Raising a lower bound with dressed operators: 5 electrons in 4 orbitals of the chloromethyl radical with the three bonds at C each 24° out of plane

The chloromethyl radical (CH₂Cl, SMILES [CH2]Cl), with the three bonds at C each 24° out of plane. Bond lengths in Å: C–Cl 1.68. We keep 5 electrons in 4 atom-centred combinations of ROHF/6-31G orbitals of the doublet, and freeze the other 20. They are 1 = s(Cl), 2 = sp(C→Cl), 3 = sp(Cl→C), 4 = sp(C).

Let a_p and b_p remove an up and a down electron from orbital p, and E_pq = a_p†a_q + b_p†b_q. Then H = Σ h_pq E_pq + ½ Σ (pq|rs) (E_pq E_rs − δ_qr E_ps) is defined by these rounded integrals, with h_pq = h_qp and (pq|rs) = (qp|rs) = (rs|pq). Any others are set to zero. That can drop small repulsion integrals, apart from their mean field, which we add to h. With that and the rounding, this H is only a model of the active space. Energies are in millihartree.
h11 = −2593, h22 = −2102, h33 = −2391, h44 = −1785, h12 = −99, h13 = −293, h14 = 35, h23 = −427, h24 = −81, h34 = 44
(11|11) = 618, (11|22) = 294, (11|33) = 519, (11|44) = 254, (22|22) = 751, (22|33) = 427, (22|44) = 547, (33|33) = 658, (33|44) = 323, (44|44) = 587
(12|12) = 7, (13|13) = 70, (14|14) = 10, (23|23) = 14, (24|24) = 45, (34|34) = 4
(11|12) = 22, (11|13) = −36, (11|23) = −7, (11|24) = 4, (11|34) = −13, (22|12) = −45, (22|13) = 58, (22|23) = 25, (22|24) = 17, (33|13) = 66, (33|14) = −6, (33|23) = 29, (33|24) = 8, (33|34) = −19, (44|12) = −30, (44|13) = 36, (44|14) = −2, (44|24) = 18, (44|34) = 10
(12|13) = −14, (12|23) = −2, (13|14) = −2, (13|23) = 16, (13|34) = −3, (14|24) = −6, (23|24) = 3, (23|34) = −2, (24|34) = −3

E₀ is the lowest energy of this finite-basis H for N↑ = 3 up and N↓ = 2 down electrons. Write u_p = a_p†a_p and d_p = b_p†b_p for the occupations. ⟨H⟩ is linear in the moments, the expectation values of normal-ordered products, which make up the reduced density matrices (RDMs). As H is real, we can take the state to be real, so that a product and its adjoint have the same moment. Minimizing ⟨H⟩ over all values of the moments that meet a chosen set of necessary conditions is a semidefinite program, and gives a lower bound (the variational 2-RDM method, or bootstrap).

The N-representability conditions that we impose are:
- Sum rules: ⟨(N↑ − 3)X⟩ = ⟨(N↓ − 2)X⟩ = 0, where X is 1, a_p†a_q or b_p†b_q.
- Box bounds: a product of occupations has a moment between 0 and 1, and any other moment is within ±0.5.
- ⟨A†A⟩ ≥ 0 for each single operator A that is a product of one or two creators or annihilators.
- The square O†O has ⟨O†O⟩ ≥ 0 for every real combination O of the operators in a chosen basis, so that their moment matrix ⟨A†B⟩ is positive semidefinite. It has a block for each way of changing N↑ and N↓: a†a (with b†b and 1), a†b, b†a, aa, ba, bb, a†a†, a†b†, b†b†, a, b, a† and b†. Complete blocks give the P (pair), Q (hole pair) and G (particle–hole) conditions.

This H is small enough to diagonalize, so we do that first. To make a trial state, we take the main kets of the exact lowest state, and optimize and round their amplitudes. This trial state, which we don't normalize, gives an upper bound. In its kets, pq creates the singlet pair a_p†b_q† + a_q†b_p†, pp creates a_p†b_p†, and a lone p creates a_p†.
ψ = 500|11 23 4⟩ + 478|11 33 4⟩ + 346|11 22 4⟩ − 59|11 22 3⟩ + 58|11 33 2⟩ − 32|11 44 3⟩ + 27|33 44 1⟩ + 23|11 24 3⟩ − 22|22 33 4⟩ + 21|23 44 1⟩ − 18|13 22 4⟩ − 17|12 33 4⟩ − 14|11 44 2⟩ + 13|22 44 1⟩ − 5|24 33 1⟩ − 4|14 22 3⟩ + 2|33 44 2⟩
Its energy is U ≈ −8201.566, and its correlation energy, counted from the determinant of its most occupied natural orbitals, is 14.9. The orbitals hold 2.00, 0.87, 1.14 and 1.00 electrons, each rounded separately. By the gap we mean U minus the lower bound, and by a gain or loss a rise or fall of the lower bound. We also solve with complete blocks beforehand, and use that bound and E₀ to judge our progress and decide when to stop.

We start with these operators in the basis:
Complete blocks: a†a†, a†b†, b†b†
The bound is then −8223.34.

The solver's cost grows with the size of the moment matrix, so here we add dressed operators: fixed combinations of up to 7 terms, each of which takes only one row. To find candidates, we take the matrix that each block would have if it were complete, as 1 − θ times its value at the minimizer plus θ times its value in ψ. We search it for small submatrices with a negative eigenvalue, and round the lowest eigenvectors of the most promising. There are three ways to use each: imposing only its own square, adding it to the basis as one operator, so that it can mix with the others in its block, and adding each of its terms separately. Each way includes the one before. At each step we try each candidate as one operator, and keep the one that gains most. Afterwards we compare the three ways for the winner and a random sample of the others. Choices are made before rounding, and ties or very near ties are broken arbitrarily. Gains, losses and computed bounds follow from the rounded gaps, so a very small gain or loss shows as zero. Moments, matrix entries, weights and other diagnostics are each rounded from unrounded values, so they can disagree in the last digits, or show as zero when small. Numbers are computed in floating point unless they are called proved. Proved bounds are rounded outwards, and the windows between them come from the printed numbers, as do percentages. By the minimizer we mean the optimal moments, taken near their analytic centre if they aren't unique.

The dual solution is a certificate: it writes ⟨H⟩ as the bound plus nonnegative terms, such as weighted squares. A term's slack is its value in ψ, so the slacks add up to the gap and show where the bound, or ψ, falls short. In a tight certificate, an operator's square can therefore have a large weight only if the operator nearly annihilates ψ. A certificate's split into squares isn't unique, so squares that we quote in different places can come from different splits. If a square averages to −v at the minimizer, forcing it up to zero should raise the bound by about kv²/2, where k is its stiffness. A new operator often gains more than that, since it allows other squares too. One extra solve gives the stiffness of every square: 1/k = gᵀ(∇²Φ)⁻¹g, where g is the gradient of that average with respect to the independent moments, and Φ = −μ Σ log det is the interior-point solver's barrier, summed over the blocks and scalar inequalities, at the central path's point with μ = gap/200.

Step 1. The gap is 21.77. We try 12 candidates, and show 6.
Terms with most slack, taking at most one from each block: the square of a3†b3† + 0.71 a2†b2† + 0.54 a2†b3† − 0.48 a4†b3† + … with weight 128 has 9; the square of b3†b4† + 0.85 b2†b4† − 0.4 b1†b4† − 0.15 b2†b3† + … with weight 161 has 2.8.
The minimizer has ⟨a2†b4†b3a4⟩ = 0.10 (−0.01 in ψ; coefficient −6 in ⟨H⟩, counting every term with this moment) and ⟨a2†b4†b2a4⟩ = −0.13 (−0.01 in ψ; coefficient 90 in ⟨H⟩). For A = a4†b4, B = a2†b3 and C = a2†b2,
⟨A†A⟩ = ⟨d4⟩ − ⟨u4d4⟩ = 0.03
⟨A†B⟩ = −⟨a2†b4†b3a4⟩ = −0.10, ⟨B†B⟩ = ⟨d3⟩ − ⟨u2d3⟩ = 0.24
⟨A†C⟩ = −⟨a2†b4†b2a4⟩ = 0.13, ⟨B†C⟩ = ⟨b2†b3⟩ − ⟨u2b2†b3⟩ = 0.26, ⟨C†C⟩ = ⟨d2⟩ − ⟨u2d2⟩ = 0.30
So O = A + 0.8B − 0.7C has ⟨O†O⟩ = −0.30, against 0.006 in ψ.
θ | O | ⟨O†O⟩ | in ψ | k | kv²/2 | gain from its square | as one operator | as separate terms
0 | b4†b2 + 0.9 a4†a2 − 0.9 b4†b3 − 0.8 a4†a3 + 0.3 b2†b4 | −0.68 | 0.036 | 38 | 8.8 | 6.19 | 6.19 | 7.14
0 | a4†a2 + 0.9 b4†b2 − 0.7 b4†b3 | −0.33 | 0.018 | 140 | 7.6 | 5.41 | 5.41 | 5.94
0.7 | a4†a2 + b4†b2 − 0.8 a4†a3 − 0.8 b4†b3 − 0.1 u4 | −0.66 | 0.016 | 39 | 8.5 | 5.83 | 5.83 | 6.25
0 | a4†b4 − 0.6 a2†b2 + 0.6 a3†b2 + 0.5 a2†b3 − 0.4 a3†b3 − 0.4 a3†b4 | −0.47 | 0.001 | 120 | 13 | 7.43 | 7.43 | 16.35
0 | a4†b4 + 0.8 a2†b3 − 0.7 a2†b2 | −0.30 | 0.006 | 200 | 9.0 | 5.91 | 5.91 | 6.40
0.7 | b4a2 + 0.7 b2a4 − 0.6 b3a4 | −0.24 | 0.007 | 280 | 8.1 | 5.11 | 5.11 | 5.15
We keep a4†b4 − 0.6 a2†b2 + 0.6 a3†b2 + 0.5 a2†b3 − 0.4 a3†b3 − 0.4 a3†b4. The operator a3†b3 − 1.2 a3†b2 takes an electron from the antibonding combination of sp(Cl→C) and sp(C→Cl), φ3 − 1.2φ2 (where φ_p is orbital p), which holds only 0.010 down electrons. So its square averages to only 0.010 in ψ, against 0.30 for a3†b3 alone.

Step 2. The gap is 14.34. We try 16 candidates, and show 6.
Slack in each block or other part of the certificate, leaving out any that rounds to zero: single operators 0.1, a†b† 11.5, b†b† 2.7.
Terms with most slack: the square of a3†b3† + 0.76 a2†b2† + 0.73 a4†b4† + 0.52 a2†b3† + … with weight 176 has 8.3; the square of b3†b4† + 0.86 b2†b4† − 0.4 b1†b4† − 0.15 b2†b3† + … with weight 145 has 2.5.
The off-diagonal moments that lower the minimizer's energy most, relative to ψ, are ⟨b1†b3⟩ = 0.013 (0.001 in ψ; coefficient −586 in ⟨H⟩), ⟨a2†a4⟩ = 0.090 (0.066 in ψ; coefficient −162 in ⟨H⟩), ⟨a2†b2†b4a4⟩ = −0.04 (0.00 in ψ; coefficient 90 in ⟨H⟩) and ⟨b2†b4⟩ = 0.037 (0.022 in ψ; coefficient −162 in ⟨H⟩).
The minimizer has ⟨a3†b2†b4a4⟩ = 0.05 (0.00 in ψ; coefficient −6 in ⟨H⟩), ⟨a3†b3†b4a4⟩ = −0.030 (−0.001 in ψ; coefficient 8 in ⟨H⟩), ⟨u3d3⟩ = 0.23 (0.28 in ψ), ⟨u3d2⟩ = 0.30, ⟨u4d4⟩ = 0.02 and ⟨u3b2†b3⟩ = 0.29. For O = b3a3 − 0.9 b2a3 + 0.9 b4a4,
⟨O†O⟩ = ⟨u3d3⟩ + 0.81⟨u3d2⟩ + 0.81⟨u4d4⟩ − 1.8⟨u3b2†b3⟩ + 1.8⟨a3†b3†b4a4⟩ − 1.62⟨a3†b2†b4a4⟩ = 0.230 + 0.243 + 0.016 − 0.522 − 0.054 − 0.081 = −0.168, against 0.008 in ψ.
θ | O | ⟨O†O⟩ | in ψ | k | kv²/2 | gain from its square | as one operator | as separate terms
0.7 | a4†a2 − 0.9 a4†a3 + 0.8 b2†b4 − 0.7 b3†b4 − 0.7 d4 − 0.2 b2†b3 | −0.31 | 0.015 | 61 | 2.9 | 2.66 | 2.66 | 3.08
0 | a4†b2 − 0.9 a4†b3 − 0.8 a2†b4 + 0.7 a2†b3 + 0.7 a3†b4 − 0.5 a2†b2 | −0.40 | 0.007 | 57 | 4.6 | 3.94 | 4.02 | 8.43
0.7 | a4†b2 − a4†b3 − 0.8 a2†b4 + 0.7 a3†b4 + 0.6 a2†b3 − 0.5 a2†b2 | −0.41 | 0.004 | 54 | 4.5 | 3.86 | 3.89 | 8.43
0.7 | a4†b3 + 0.9 a2†b4 − 0.8 a4†b2 | −0.15 | 0.002 | 220 | 2.5 | 2.37 | 2.53 | 3.52
0 | b3a3 − 0.9 b2a3 + 0.9 b4a4 | −0.17 | 0.008 | 280 | 4.0 | 3.32 | 3.32 | 4.74
0.7 | b4a4 + 0.7 b3a3 + 0.6 b2a2 − 0.5 b3a2 − 0.5 b4a2 − 0.5 b2a3 | −0.25 | 0.011 | 120 | 3.8 | 3.28 | 3.28 | 8.18
We keep a4†b2 − 0.9 a4†b3 − 0.8 a2†b4 + 0.7 a2†b3 + 0.7 a3†b4 − 0.5 a2†b2. The operator a2†b2 − 0.9 a2†b3 takes an electron from the antibonding combination of sp(C→Cl) and sp(Cl→C), φ2 − 0.9φ3, which holds only 0.010 down electrons. So its square averages to only 0.0029 in ψ, against 0.27 for a2†b2 alone.

Step 3. The gap is 10.32. We try 14 candidates, and show 5.
Terms with most slack: the square of a3†b3† + 0.59 a2†b3† + 0.55 a2†b2† + 0.44 a3†b2† + … with weight 368 has 4.2; the square of b3†b4† + 0.85 b2†b4† − 0.4 b1†b4† − 0.33 b2†b3† + … with weight 139 has 2.4.
Off the diagonal, the energy is lowered most by ⟨b1†b3⟩ = 0.015 (0.001 in ψ; coefficient −586 in ⟨H⟩), ⟨a1†a3⟩ = 0.0080 (0.0048 in ψ; coefficient −586 in ⟨H⟩) and ⟨d2a1†a3⟩ = −0.015 (−0.005 in ψ; coefficient 116 in ⟨H⟩).
The minimizer has ⟨u2d3⟩ = 0.331 (0.304 in ψ) and ⟨d3⟩ = 0.556 (0.578 in ψ). For A = d3, B = b3†b2, C = u2 and D = a2†a3,
⟨A†A⟩ = ⟨d3⟩ = 0.556
⟨A†B⟩ = ⟨b2†b3⟩ = 0.480, ⟨B†B⟩ = ⟨d2⟩ − ⟨d2d3⟩ = 0.419
⟨A†C⟩ = ⟨u2d3⟩ = 0.331, ⟨B†C⟩ = ⟨u2b2†b3⟩ = 0.198, ⟨C†C⟩ = ⟨u2⟩ = 0.455
⟨A†D⟩ = ⟨d3a2†a3⟩ = 0.285, ⟨B†D⟩ = ⟨a2†b2†b3a3⟩ = 0.172, ⟨C†D⟩ = ⟨a2†a3⟩ = 0.480, ⟨D†D⟩ = ⟨u3⟩ − ⟨u2u3⟩ = 0.55
So O = A − 0.9B − 0.7C + 0.3D has ⟨O†O⟩ = −0.034, against 0.020 in ψ.
θ | O | ⟨O†O⟩ | in ψ | k | kv²/2 | gain from its square | as one operator | as separate terms
0 | d3 − 0.9 b3†b2 − 0.7 u2 + 0.3 a2†a3 | −0.034 | 0.020 | 2500 | 1.4 | 1.58 | 1.58 | 2.49
0.7 | a2†a3 + 0.7 u3 − 0.7 b2†b3 − 0.7 b3†b2 − 0.4 u2 − 0.4 d4 | −0.060 | 0.0051 | 1700 | 3.1 | 2.06 | 2.06 | 3.07
0 | a2†b3 + 0.8 a3†b3 | −0.022 | 0.0082 | 11000 | 2.7 | 2.62 | 2.68 | 5.57
0 | a2†b3 − 0.9 a2†b2 | −0.046 | 0.0032 | 2500 | 2.6 | 1.82 | 2.30 | 2.62
0.7 | b2a3 − b3a3 | −0.041 | 0.0027 | 3800 | 3.2 | 1.67 | 1.67 | 1.82
We keep a2†b3 + 0.8 a3†b3. The operator a3†b3 + 0.9 a2†b3 puts an electron into the bonding combination of sp(Cl→C) and sp(C→Cl), φ3 + 0.9φ2, which already holds 0.99 up electrons. So its square averages to only 0.0068 in ψ, against 0.30 for a3†b3 alone.

Step 4. The gap is 7.64. We try 15 candidates, and show 4.
Slack by part: a†b 1.8, a†b† 3.5, b†b† 2.3.
Terms with most slack: the square of b3†b4† + 0.85 b2†b4† − 0.29 b2†b3† − 0.23 b1†b4† + … with weight 137 has 2.1; the square of a3†b4† + 0.92 a3†b3† + 0.86 a2†b4† + 0.49 a2†b3† + … with weight 78 has 1.8; the square of a2†b3 + 0.79 a3†b3 + 0.04 a4†b2 − 0.04 a4†b3 + … with weight 211 has 1.8.
The minimizer has ⟨u3d2⟩ = 0.2972 (0.277 in ψ), ⟨d2⟩ = 0.4189, ⟨u2d2⟩ = 0.127 and ⟨d2a2†a3⟩ = 0.1939. For O = a3†b2 + 0.7 a2†b2,
⟨O†O⟩ = [⟨d2⟩ − ⟨u3d2⟩] + 0.49[⟨d2⟩ − ⟨u2d2⟩] − 1.4⟨d2a2†a3⟩ = 0.1217 + 0.1430 − 0.2715 = −0.0068, against 0.0010 in ψ.
θ | O | ⟨O†O⟩ | in ψ | k | kv²/2 | gain from its square | as one operator | as separate terms
0.7 | b3†b2 + 0.7 a1†a2 − 0.6 a3†a2 − 0.4 a2†a3 + 0.4 b2†b3 − 0.3 d3 + 0.1 a3†a4 | −0.027 | 0.0025 | 1700 | 0.62 | 0.62 | 0.62 | 2.38
0 | a2†b3 + a3†b3 | −0.0093 | 0.0017 | 58000 | 2.5 | 1.66 | 2.89 | 2.89
0 | a3†b2 + 0.7 a2†b2 | −0.0068 | 0.0010 | 72000 | 1.7 | 1.47 | 1.80 | 3.17
0 | b2a2 − b3a2 − 0.8 b2a1 + 0.7 b3a1 + 0.3 b3a3 − 0.1 b1a3 | −0.043 | 0.011 | 250 | 0.23 | 0.25 | 0.25 | 1.01
We keep a2†b3 + a3†b3. The operator a2†b3 + 1.1 a3†b3 puts an electron into the bonding combination of sp(C→Cl) and sp(Cl→C), φ2 + 1.1φ3, which already holds 0.99 up electrons. So its square averages to only 0.0074 in ψ, against 0.27 for a2†b3 alone.

Step 5. The gap is 4.75. We try 16 candidates, and show 4.
Terms with most slack: the square of b3†b4† + 0.84 b2†b4† − 0.27 b2†b3† − 0.07 b1†b2† + … with weight 155 has 2.2; the square of a1†b1† + 0.95 a3†b3† − 0.71 a3†b1† + 0.57 a2†b3† + … with weight 208 has 1.3; the square of a2†b3 + 0.91 a3†b3 + 0.05 a4†b2 + 0.05 a3†b4 + … with weight 363 has 0.6.
The minimizer has ⟨u2d2⟩ = 0.135 (0.149 in ψ), ⟨u2b2†b4⟩ = −0.007 (0.004 in ψ; coefficient 34 in ⟨H⟩), ⟨a2†b2†b4a3⟩ = 0.023 (0.013 in ψ; coefficient 6 in ⟨H⟩), ⟨u2d3⟩ = 0.311, ⟨u2d4⟩ = 0.011, ⟨u3d4⟩ = 0.015, ⟨u2b2†b3⟩ = 0.211, ⟨u2b3†b4⟩ = 0.009, ⟨d4a2†a3⟩ = 0.005 and ⟨a2†b3†b4a3⟩ = 0.013. For O = b2a2 − 0.6 b3a2 + 0.6 b4a2 − 0.6 b4a3,
⟨O†O⟩ = ⟨u2d2⟩ + 0.36⟨u2d3⟩ + 0.36⟨u2d4⟩ + 0.36⟨u3d4⟩ − 1.2⟨u2b2†b3⟩ + 1.2⟨u2b2†b4⟩ − 1.2⟨a2†b2†b4a3⟩ − 0.72⟨u2b3†b4⟩ + 0.72⟨a2†b3†b4a3⟩ − 0.72⟨d4a2†a3⟩ = 0.256 (diagonal) − 0.290 (cross terms) = −0.034, against 0.0043 in ψ.
θ | O | ⟨O†O⟩ | in ψ | k | kv²/2 | gain from its square | as one operator | as separate terms
0 | b3†b2 − 0.7 d3 − 0.3 a3†a2 + 0.1 d2 | −0.013 | 0.0069 | 13000 | 1.1 | 1.05 | 1.05 | 1.31
0 | b3†b2 − 0.7 d3 − 0.6 b1†b2 − 0.3 a3†a2 + 0.2 d2 | −0.020 | 0.0092 | 8400 | 1.7 | 1.27 | 1.27 | 1.42
0 | a2†b4 + a3†b2 − 0.9 a2†b2 − 0.8 a3†b3 + 0.7 a2†b3 + 0.7 a3†b4 | −0.11 | 0.001 | 25 | 0.15 | 0.15 | 0.19 | 2.91
0 | b2a2 − 0.6 b3a2 + 0.6 b4a2 − 0.6 b4a3 | −0.034 | 0.0043 | 210 | 0.12 | 0.11 | 0.11 | 0.25
We keep b3†b2 − 0.7 d3 − 0.6 b1†b2 − 0.3 a3†a2 + 0.2 d2. The operator d3 − 1.2 b3†b2 takes an electron from the antibonding combination of sp(Cl→C) and sp(C→Cl), φ3 − 1.2φ2, which holds only 0.010 down electrons. So its square averages to only 0.022 in ψ, against 0.58 for d3 alone.

Step 6. The gap is 3.48. We try 16 candidates, and show 5.
Slack by part: a†a 0.96, a†b 0.56, a†b† 1.22, b†b† 0.74.
The minimizer has ⟨a2†b2†b3a4⟩ = 0.051 (0.034 in ψ; coefficient 6 in ⟨H⟩), ⟨d2⟩ = 0.423, ⟨d3⟩ = 0.570, ⟨u2d2⟩ = 0.146, ⟨u2d3⟩ = 0.304, ⟨u4d2⟩ = 0.418, ⟨b2†b3⟩ = 0.484, ⟨u2b2†b3⟩ = 0.212 and ⟨d2a2†a4⟩ = 0.035. For O = a4†b2 + 0.8 a2†b3 − 0.6 a2†b2,
⟨O†O⟩ = [⟨d2⟩ − ⟨u4d2⟩] + 0.64[⟨d3⟩ − ⟨u2d3⟩] + 0.36[⟨d2⟩ − ⟨u2d2⟩] − 1.6⟨a2†b2†b3a4⟩ + 1.2⟨d2a2†a4⟩ − 0.96[⟨b2†b3⟩ − ⟨u2b2†b3⟩] = 0.005 + 0.170 + 0.100 − 0.082 + 0.042 − 0.261 = −0.026, against 0.0020 in ψ.
θ | O | ⟨O†O⟩ | in ψ | k | kv²/2 | gain from its square | as one operator | as separate terms
0 | a4†a2 − 0.7 b3†b2 − 0.6 d4 + 0.5 d3 | −0.027 | 0.010 | 810 | 0.30 | 0.31 | 0.69 | 0.70
0.7 | a4†a2 − d4 − 0.9 a4†a3 − 0.1 b2†b3 − 0.1 b3†b2 − 0.1 b4†b1 + 0.1 b4†b2 | −0.051 | 0.0037 | 350 | 0.46 | 0.42 | 0.57 | 0.95
0 | a4†b4 − 0.8 a3†b4 + 0.7 a2†b4 | −0.033 | 0.0068 | 510 | 0.28 | 0.30 | 0.42 | 1.40
0 | a4†b2 − 0.2 a3†b3 | −0.0042 | 0.0021 | 36000 | 0.32 | 0.26 | 0.52 | 0.52
0 | a4†b2 + 0.8 a2†b3 − 0.6 a2†b2 | −0.026 | 0.0020 | 1900 | 0.64 | 0.51 | 0.71 | 0.89
We keep a4†b2 + 0.8 a2†b3 − 0.6 a2†b2. To see why a2†b2 and a2†b3 go together, note that a2†b2|11 23 4⟩ = a2†b3|11 33 4⟩ and a2†b2|11 24 3⟩ = −a2†b3|11 33 4⟩. In ψ, |11 23 4⟩, |11 24 3⟩ and |11 33 4⟩ have amplitudes 500, 23 and 478, so they cancel in a2†b2 − a2†b3. Its square averages to 0.0004 in ψ, against 0.27 for a2†b2 alone.

Step 7. The gap is 2.772. We try 16 candidates, and show 5.
Terms with most slack: the square of b3†b2 − 0.7 d3 − 0.6 b1†b2 − 0.3 a3†a2 + … with weight 117 has 1.1; the square of a1†b1† − 0.45 a3†b1† − 0.35 a1†b2† − 0.27 a2†b1† + … with weight 503 has 0.5; the square of a3†b3 + 0.93 a2†b3 + 0.12 a3†b4 − 0.12 a4†b4 + … with weight 306 has 0.45.
Off the diagonal, the energy is lowered most by ⟨b1†b3⟩ = 0.006 (0.001 in ψ; coefficient −586 in ⟨H⟩), ⟨b2†b4⟩ = 0.030 (0.022 in ψ; coefficient −162 in ⟨H⟩) and ⟨a1†a3⟩ = 0.0067 (0.0048 in ψ; coefficient −586 in ⟨H⟩).
The minimizer has ⟨d4a1†a3⟩ = 0.0082 (0.000 in ψ; coefficient 72 in ⟨H⟩), ⟨u1d4⟩ = 0.012 (0.004 in ψ), ⟨d4⟩ = 0.0130 and ⟨u3d4⟩ = 0.009. For O = a1†b4 + 0.8 a3†b4,
⟨O†O⟩ = [⟨d4⟩ − ⟨u1d4⟩] + 0.64[⟨d4⟩ − ⟨u3d4⟩] − 1.6⟨d4a1†a3⟩ = 0.0010 + 0.0026 − 0.0131 = −0.0095, against 0.00070 in ψ.
θ | O | ⟨O†O⟩ | in ψ | k | kv²/2 | gain from its square | as one operator | as separate terms
0.7 | a1†b2 − 0.9 a3†b2 − 0.7 a1†b3 + 0.7 a2†b2 + 0.7 a3†b3 − 0.6 a2†b3 + 0.1 a3†b1 | −0.048 | 0.0011 | 130 | 0.15 | 0.164 | 0.393 | 1.968
0.7 | a2†b2 + 0.9 a1†b2 − 0.9 a2†b3 − 0.8 a1†b3 | −0.029 | 0.0006 | 290 | 0.12 | 0.125 | 0.145 | 0.353
0 | a1†b1 − 0.9 a1†b2 | −0.0018 | 0.00043 | 85000 | 0.14 | 0.165 | 0.420 | 0.560
0 | a1†b4 + 0.8 a3†b4 | −0.010 | 0.0007 | 1500 | 0.075 | 0.066 | 0.093 | 0.103
0 | a3†b2 − 0.7 a3†b3 | −0.0029 | 0.00060 | 22000 | 0.093 | 0.189 | 0.320 | 0.320
We keep a1†b1 − 0.9 a1†b2. Since a1†b2 puts an electron into the nearly full s(Cl), it nearly annihilates ψ, and its square averages to only 0.0008 there.

Step 8. The gap is 2.352. We try 15 candidates, and show 5.
Slack by part: a†a 1.06, a†b 0.46, a†b† 0.56, b†b† 0.27.
The minimizer has ⟨a1†b3†b4a2⟩ = −0.005 (0.000 in ψ; coefficient 0 in ⟨H⟩) and ⟨u1d4⟩ = 0.012 (0.004 in ψ). For A = a1†b4, B = a2†b2 and C = a2†b3,
⟨A†A⟩ = ⟨d4⟩ − ⟨u1d4⟩ = 0.000
⟨A†B⟩ = −⟨a1†b2†b4a2⟩ = −0.0005, ⟨B†B⟩ = ⟨d2⟩ − ⟨u2d2⟩ = 0.273
⟨A†C⟩ = −⟨a1†b3†b4a2⟩ = 0.0046, ⟨B†C⟩ = ⟨b2†b3⟩ − ⟨u2b2†b3⟩ = 0.2732, ⟨C†C⟩ = ⟨d3⟩ − ⟨u2d3⟩ = 0.269
So O = A + B − C has ⟨O†O⟩ = −0.015, against 0.0003 in ψ.
θ | O | ⟨O†O⟩ | in ψ | k | kv²/2 | gain from its square | as one operator | as separate terms
0 | d2 − 0.8 b2†b4 − 0.7 b2†b3 − 0.6 u3 + 0.5 a3†a2 + 0.1 b3†b1 | −0.0088 | 0.0051 | 2900 | 0.11 | 0.067 | 0.070 | 0.830
0.7 | b3†b2 − 0.9 a3†a2 + 0.8 b1†b4 − 0.7 a2†a3 + 0.7 b2†b3 + 0.1 a3†a4 + 0.04 b4†b3 | −0.0093 | 0.0014 | 4300 | 0.19 | 0.185 | 0.326 | 0.664
0 | d2 + b3†b2 − 0.7 d3 − 0.65 b2†b3 − 0.3 u3 | −0.0088 | 0.0031 | 13000 | 0.50 | 0.716 | 0.716 | 0.902
0 | a3†b2 + 0.7 a2†b3 | −0.0025 | 0.00067 | 35000 | 0.11 | 0.133 | 0.294 | 0.294
0 | a1†b4 + a2†b2 − a2†b3 | −0.015 | 0.0003 | 140 | 0.016 | 0.018 | 0.101 | 0.255
We keep d2 + b3†b2 − 0.7 d3 − 0.65 b2†b3 − 0.3 u3. Note that d2|11 23 4⟩ = b2†b3|11 33 4⟩ and d2|11 24 3⟩ = −b2†b3|11 33 4⟩. In ψ, |11 23 4⟩, |11 24 3⟩ and |11 33 4⟩ have amplitudes 500, 23 and 478, so they cancel in d2 − b2†b3. Its square averages to 0.031 in ψ, against 0.42 for d2 alone.

Step 9. The gap is 1.636. We try 14 candidates, and show 5.
Slack by part: a†a 0.35, a†b 0.46, a†b† 0.55, b†b† 0.28.
Terms with most slack: the square of a3†b3 + 0.9 a2†b3 + 0.17 a3†b4 − 0.16 a4†b4 + … with weight 217 has 0.35; the square of d2 + 0.99 b3†b2 − 0.69 d3 − 0.65 b2†b3 + … with weight 111 has 0.34; the square of a1†b1† − 0.4 a3†b1† + 0.4 a2†b2† − 0.35 a2†b1† + … with weight 397 has 0.31.
The minimizer has ⟨d3⟩ = 0.567 (0.578 in ψ). For A = a2†b2 and B = a2†b3,
⟨A†A⟩ = ⟨d2⟩ − ⟨u2d2⟩ = 0.2799
⟨A†B⟩ = ⟨b2†b3⟩ − ⟨u2b2†b3⟩ = 0.2746, ⟨B†B⟩ = ⟨d3⟩ − ⟨u2d3⟩ = 0.2671
So O = A − B has ⟨O†O⟩ = −0.0022, against 0.00039 in ψ.
θ | O | ⟨O†O⟩ | in ψ | k | kv²/2 | gain from its square | as one operator | as separate terms
0 | b4†b2 + 0.9 a3†a2 − 0.9 u3 + 0.8 u2 − 0.8 a2†a3 − 0.8 b4†b3 + 0.3 b2†b3 | −0.046 | 0.022 | 28 | 0.030 | 0.029 | 0.030 | 0.262
0 | a2†b2 − a2†b3 | −0.0022 | 0.00039 | 23000 | 0.056 | 0.058 | 0.129 | 0.129
0 | a2†b2 − a2†b4 − a3†b4 − 0.7 a2†b3 − 0.7 a3†b2 + 0.7 a3†b3 | −0.061 | 0.0006 | 30 | 0.056 | 0.052 | 0.091 | 0.442
0.7 | a2†b2 − a3†b4 − 0.9 a2†b4 − 0.7 a2†b3 − 0.7 a3†b2 + 0.65 a3†b3 | −0.055 | 0.0025 | 33 | 0.050 | 0.047 | 0.093 | 0.442
0.7 | b4a2 − 0.8 b3a3 − 0.8 b4a3 + 0.7 b2a2 + 0.7 b2a3 − 0.4 b3a2 | −0.042 | 0.0028 | 54 | 0.048 | 0.044 | 0.044 | 0.074
We keep a2†b2 − a2†b3.

Step 10. The gap is 1.507. We try 11 candidates, and show 5.
The minimizer has ⟨u3d2⟩ = 0.2844 (0.277 in ψ), ⟨d2a2†a3⟩ = 0.2007 (0.197 in ψ; coefficient 50 in ⟨H⟩), ⟨d2⟩ = 0.4274 and ⟨u2d2⟩ = 0.1482. For O = a3†b2 + 0.7 a2†b2,
⟨O†O⟩ = [⟨d2⟩ − ⟨u3d2⟩] + 0.49[⟨d2⟩ − ⟨u2d2⟩] − 1.4⟨d2a2†a3⟩ = 0.14300 + 0.13681 − 0.28098 = −0.00117, against 0.0010 in ψ.
θ | O | ⟨O†O⟩ | in ψ | k | kv²/2 | gain from its square | as one operator | as separate terms
0 | a3†b2 + 0.7 a2†b2 | −0.0012 | 0.0010 | 71000 | 0.051 | 0.070 | 0.134 | 0.134
0.7 | a2†b4 + a3†b2 − 0.6 a3†b3 + 0.1 a2†b1 | −0.011 | 0.0006 | 810 | 0.049 | 0.061 | 0.548 | 1.099
0 | b2a3 − b3a3 − 0.7 b4a3 + 0.6 b4a2 | −0.0089 | 0.0032 | 190 | 0.008 | 0.008 | 0.008 | 0.010
0.7 | b3a3 − 0.8 b4a2 − 0.8 b2a3 + 0.8 b4a3 + 0.3 b2a1 − 0.3 b3a1 − 0.3 b2a2 | −0.014 | 0.0012 | 100 | 0.010 | 0.011 | 0.011 | 0.020
0.7 | b2a3 − b3a3 − 0.7 b4a3 + 0.6 b4a2 − 0.3 b2a1 + 0.3 b3a1 | −0.012 | 0.0019 | 160 | 0.012 | 0.012 | 0.012 | 0.020
We keep a2†b4 + a3†b2 − 0.6 a3†b3 + 0.1 a2†b1. Note that a3†b2|11 22 4⟩ = a3†b3|11 23 4⟩. These kets have amplitudes 346 and 500 in ψ, so they cancel in a3†b2 − 0.69 a3†b3. Its square averages to 0.0006 in ψ, against 0.14 for a3†b2 alone.

Step 11. The gap is 0.959. We try 13 candidates, and show 4.
Slack by part: a†a 0.21, a†b 0.10, a†b† 0.45, b†b† 0.20.
θ | O | ⟨O†O⟩ | in ψ | k | kv²/2 | gain from its square | as one operator | as separate terms
0 | b3†b2 + 0.9 d2 − 0.9 b3†b4 − 0.7 d3 − 0.6 b2†b3 − 0.5 b2†b4 − 0.3 u3 | −0.0074 | 0.0043 | 3000 | 0.082 | 0.089 | 0.194 | 0.263
0.7 | b3†b2 + 0.9 d2 − 0.7 d3 − 0.62 b2†b3 − 0.5 b3†b4 − 0.29 u3 + 0.06 a3†a1 | −0.0059 | 0.00093 | 15000 | 0.26 | 0.278 | 0.304 | 0.333
0 | b2a2 − 0.9 b3a2 + 0.9 b3a3 − 0.7 b2a3 + 0.7 b4a3 − 0.1 b2a1 + 0.05 b1a1 | −0.011 | 0.0014 | 3200 | 0.19 | 0.357 | 0.357 | 0.485
0.7 | b2a2 − b3a2 + 0.94 b3a3 + 0.8 b4a3 − 0.7 b2a3 − 0.1 b2a1 + 0.05 b1a1 | −0.012 | 0.0011 | 2700 | 0.19 | 0.378 | 0.378 | 0.485
We keep b2a2 − b3a2 + 0.94 b3a3 + 0.8 b4a3 − 0.7 b2a3 − 0.1 b2a1 + 0.05 b1a1. Note that b2a3|11 23 4⟩ = b3a3|11 33 4⟩ and b2a3|11 24 3⟩ = −b3a3|11 33 4⟩. In ψ, |11 23 4⟩, |11 24 3⟩ and |11 33 4⟩ have amplitudes 500, 23 and 478, so they cancel in b2a3 − b3a3. Its square averages to 0.0027 in ψ, against 0.28 for b2a3 alone.

Step 12. The gap is 0.581. We try 13 candidates, and show 5.
Terms with most slack: the square of a1†b1† + 0.71 a1†b4† − 0.53 a1†b2† − 0.46 a3†b3† + … with weight 216 has 0.11; the square of b1†b3† + 0.56 b1†b2† − 0.19 b1†b4† − 0.18 b2†b3† + … with weight 233 has 0.10.
For A = a4†b3 and B = a4†b2,
⟨A†A⟩ = ⟨d3⟩ − ⟨u4d3⟩ = 0.00359
⟨A†B⟩ = ⟨b2†b3⟩ − ⟨u4b2†b3⟩ = 0.00439, ⟨B†B⟩ = ⟨d2⟩ − ⟨u4d2⟩ = 0.0046
So O = A − 0.9B has ⟨O†O⟩ = −0.00059, against 0.000031 in ψ.
θ | O | ⟨O†O⟩ | in ψ | k | kv²/2 | gain from its square | as one operator | as separate terms
0 | a1†a2 − 0.9 a1†a3 − 0.7 a4†a3 − 0.6 b4†b2 + 0.5 b4†b3 − 0.1 a2†a3 + 0.05 b2†b1 | −0.0063 | 0.0055 | 560 | 0.011 | 0.012 | 0.016 | 0.031
0 | a4†b3 − 0.9 a4†b2 | −0.00059 | 0.000031 | 110000 | 0.019 | 0.030 | 0.094 | 0.094
0 | a1†b4 + 0.7 a2†b2 − 0.7 a2†b3 | −0.0068 | 0.00015 | 1300 | 0.030 | 0.033 | 0.058 | 0.058
0.7 | a1†b4 + 0.6 a2†b2 − 0.5 a2†b3 − 0.5 a3†b2 + 0.45 a3†b3 | −0.010 | 0.0001 | 550 | 0.028 | 0.031 | 0.064 | 0.134
0 | b4a2 − 0.7 b4a3 − 0.5 b2a1 + 0.4 b3a1 + 0.04 b3a4 | −0.0021 | 0.0040 | 1000 | 0.002 | 0.002 | 0.034 | 0.089
We keep a4†b3 − 0.9 a4†b2.

With 12 dressed operators, the bound is −8202.053 and the gap is 0.487. We stop here to keep the program small. The operators' squares alone would leave a gap of 2.933, and their separate terms (26 operators) would leave 0.224.
For comparison, a greedy search with up to 12 plain operators picks these, with the gap after each: a2†b4, a4†b2 and a4†b3 → 14.51; a2†b2, a2†b3, a3†b2 and a4†b4 → 2.451; a3†b1 → 1.382; a1†b1 → 0.874; a3†b4 → 0.532; a1†b2 → 0.260; a3†b3 → 0.226.

Completing every block, which gives all of P, Q and G, would leave a gap of 0.021. Adding the T1 and T2 conditions as well, ⟨O†O + OO†⟩ ≥ 0 for every cubic O, would leave 0.021.

The sum-of-squares certificate for the conditions that we chose, rounded to rational numbers and verified in exact arithmetic, proves E₀ ≥ −8202.054. These are some of its main squares:
weight | operator | slack
839 | a3†b1† + 0.22 a1†b3† + 0.17 a3†b3† + 0.16 a3†b2† + … | 0.005
781 | a3†b3† + 0.26 a2†b3† − 0.24 a2†b2† + 0.21 a3†b2† + … | 0.009
670 | a1†b3† + 0.41 a1†b2† − 0.2 a3†b2† − 0.15 a4†b1† + … | 0.006
379 | a2†b2† + 0.63 a3†b2† + 0.33 a2†b3† + 0.3 a2†b1† + … | 0.020
326 | a1†b2† + 0.28 a3†b2† − 0.25 a2†b3† − 0.22 a2†b1† + … | 0.011
137 | b1†b4† + 0.26 b3†b4† + 0.23 b2†b4† − 0.04 b1†b2† + … | 0.043

With the trial state, we have proved −8202.054 ≤ E₀ ≤ −8201.565, a window of 0.489, or 3.3% of ψ's correlation energy. Our earlier diagonalization gave E₀ ≈ −8201.587, so the lower bound is off by 0.467 and the upper by 0.022.